Sharing the kinetic energy among the terms of the potential −0.25/r^(3/2) − 2/√r + √r

In the continuum in three dimensions, H = −∇² + V(r) (ħ = 1, mass ½), with V(r) = −0.25/r^(3/2) − 2/√r + √r. Bound the lowest level E for ℓ = 1, ℓ = 3 and ℓ = 5 by splitting H into three one-term problems. Errors, in brackets, are relative to the kinetic energy.

Bounds are rounded outwards (lower ones down, upper ones up), and the scaled levels ε are rounded down. Errors come from the printed numbers.

Give each term a share x of T = −∇². The lowest level of a sum is at least the sum of the lowest levels, which by scaling are 0.00390625ε/x³ for −0.25/r^(3/2), 2^(4/3) ε/x^(1/3) for −2/√r and x^(1/5) ε for √r. Each ε is the level for coefficients of unit size. It depends on λ, where the centrifugal term is (λ² − ¼)/r². Validated node counts bound ε from below. The best shares make ⟨T⟩ equal in the pieces' own ground states. Next, λ²/r² can have its own shares y, so that a piece's kinetic part is proportional to x(−d²/dr² − 1/(4r²)) + yλ²/r², and its own λ is λ√(y/x). The best y make the pieces agree on ⟨1/r²⟩ too. Moments are uncertified, as is a piece's slack, which is its energy in the true state minus its lowest level. Errors are measured from the middle of the true level's interval.

For ℓ = 1, λ = 1.5, and the true level has 1.0265214 < E < 1.0265215, ⟨T⟩ ≈ 0.785 and ⟨1/r²⟩ ≈ 0.238. With ε = −0.00265371, −0.286611 and 2.30049, equal shares give −0.0003 − 1.0416 + 1.8467, or E ≥ 0.804 (28%), and ⟨T⟩ ≈ 0.00252, 1.04 and 1.11. Shares 0.0792, 0.411 and 0.5098 give −0.02087 − 0.97137 + 2.01048, or E ≥ 1.0182 (1.1%), with ⟨T⟩ ≈ 0.790, 0.788 and 0.789, and ⟨1/r²⟩ ≈ 0.286, 0.248 and 0.228. With both kinds of share:
term | x | y | own λ | ε | level | ⟨1/r²⟩ | share of slack
−0.25/r^(3/2) | 0.025 | 0.0981 | 2.9714 | −0.0000785635 | −0.019641 | 0.239 | 25%
−2/√r | 0.35 | 0.44 | 1.6818 | −0.271314 | −0.970114 | 0.239 | 40%
√r | 0.625 | 0.4619 | 1.2895 | 2.21404 | 2.015401 | 0.239 | 35%
This sums to E ≥ 1.02564 (0.11%), so y removes 89% of the error. The radial function r exp(−½(r/b)²) has ⟨H⟩ ≈ 2.5/b² − 0.172842/b^(3/2) − 1.70461/√b + 1.20989√b. At b = 1.79 that is 0.7803 − 0.0722 − 1.2741 + 1.6187, so E ≤ 1.053 (3.4%). The radial function r exp(−½(r/b)^1.4) has ⟨H⟩ ≈ 0.9803028/b² − 0.0923455/b^(3/2) − 1.3664986/√b + 1.525251√b. At b = 1.12 that is 0.7814914 − 0.0779092 − 1.2912198 + 1.6141739, so E ≤ 1.026537 (0.0020%).

For ℓ = 3, λ = 3.5, and the true level has 2.0332503 < E < 2.0332504, ⟨T⟩ ≈ 0.801 and ⟨1/r²⟩ ≈ 0.0540. With ε = −0.000032362, −0.184006 and 2.95445, equal shares give −3×10⁻⁶ − 0.6687 + 2.3717, or E ≥ 1.702 (41%), and ⟨T⟩ ≈ 0.0000307, 0.669 and 1.42. Shares 0.0262, 0.291 and 0.6828 give −0.00703 − 0.69969 + 2.73738, or E ≥ 2.0306 (0.33%), with ⟨T⟩ ≈ 0.805, 0.801 and 0.802, and ⟨1/r²⟩ ≈ 0.0598, 0.0556 and 0.0533. With both kinds of share:
term | x | y | own λ | ε | level | ⟨1/r²⟩
−0.25/r^(3/2) | 0.0066 | 0.0293 | 7.3745 | −0.000000495727 | −0.0067355 | 0.0537
−2/√r | 0.21 | 0.307 | 4.2318 | −0.164989 | −0.6994477 | 0.0541
√r | 0.7834 | 0.6637 | 3.2215 | 2.87634 | 2.7392832 | 0.0540
This sums to E ≥ 2.03310 (0.019%), so y removes 94% of the error. The radial function r³ exp(−½(r/b)^1.5) has ⟨H⟩ ≈ 1.8236012/b² − 0.05/b^(3/2) − 1.14422037/√b + 1.7835091√b. At b = 1.51 that is 0.7997900 − 0.0269466 − 0.9311533 + 2.1916127, so E ≤ 2.033303 (0.0066%).

For ℓ = 5, λ = 5.5, and the true level has 2.6716739 < E < 2.6716740, ⟨T⟩ ≈ 0.858 and ⟨1/r²⟩ ≈ 0.0249. With ε = −0.00000262734, −0.141309 and 3.44244, equal shares give −3×10⁻⁷ − 0.5136 + 2.7634, or E ≥ 2.249 (49%), and ⟨T⟩ ≈ 2.49×10⁻⁶, 0.514 and 1.66. Shares 0.0138, 0.227 and 0.7592 give −0.00391 − 0.58372 + 3.25790, or E ≥ 2.6702 (0.17%), with ⟨T⟩ ≈ 0.849, 0.857 and 0.858, and ⟨1/r²⟩ ≈ 0.0264, 0.0255 and 0.0248. With both kinds of share:
term | x | y | own λ | ε | level | ⟨1/r²⟩
−0.25/r^(3/2) | 0.0033 | 0.0148 | 11.648 | −0.0000000353186 | −0.0038390 | 0.0250
−2/√r | 0.16 | 0.236 | 6.6797 | −0.12563 | −0.5831228 | 0.0249
√r | 0.8367 | 0.7492 | 5.2045 | 3.37687 | 3.2585793 | 0.0249
This sums to E ≥ 2.671617 (0.0066%), so y removes 96% of the error. The radial function r⁵ exp(−½(r/b)^1.5) has ⟨H⟩ ≈ 2.343299/b² − 0.0326087/b^(3/2) − 0.9998076/√b + 2.02776027√b. At b = 1.65 that is 0.8607159 − 0.0153854 − 0.7783492 + 2.6047052, so E ≤ 2.671687 (0.0015%).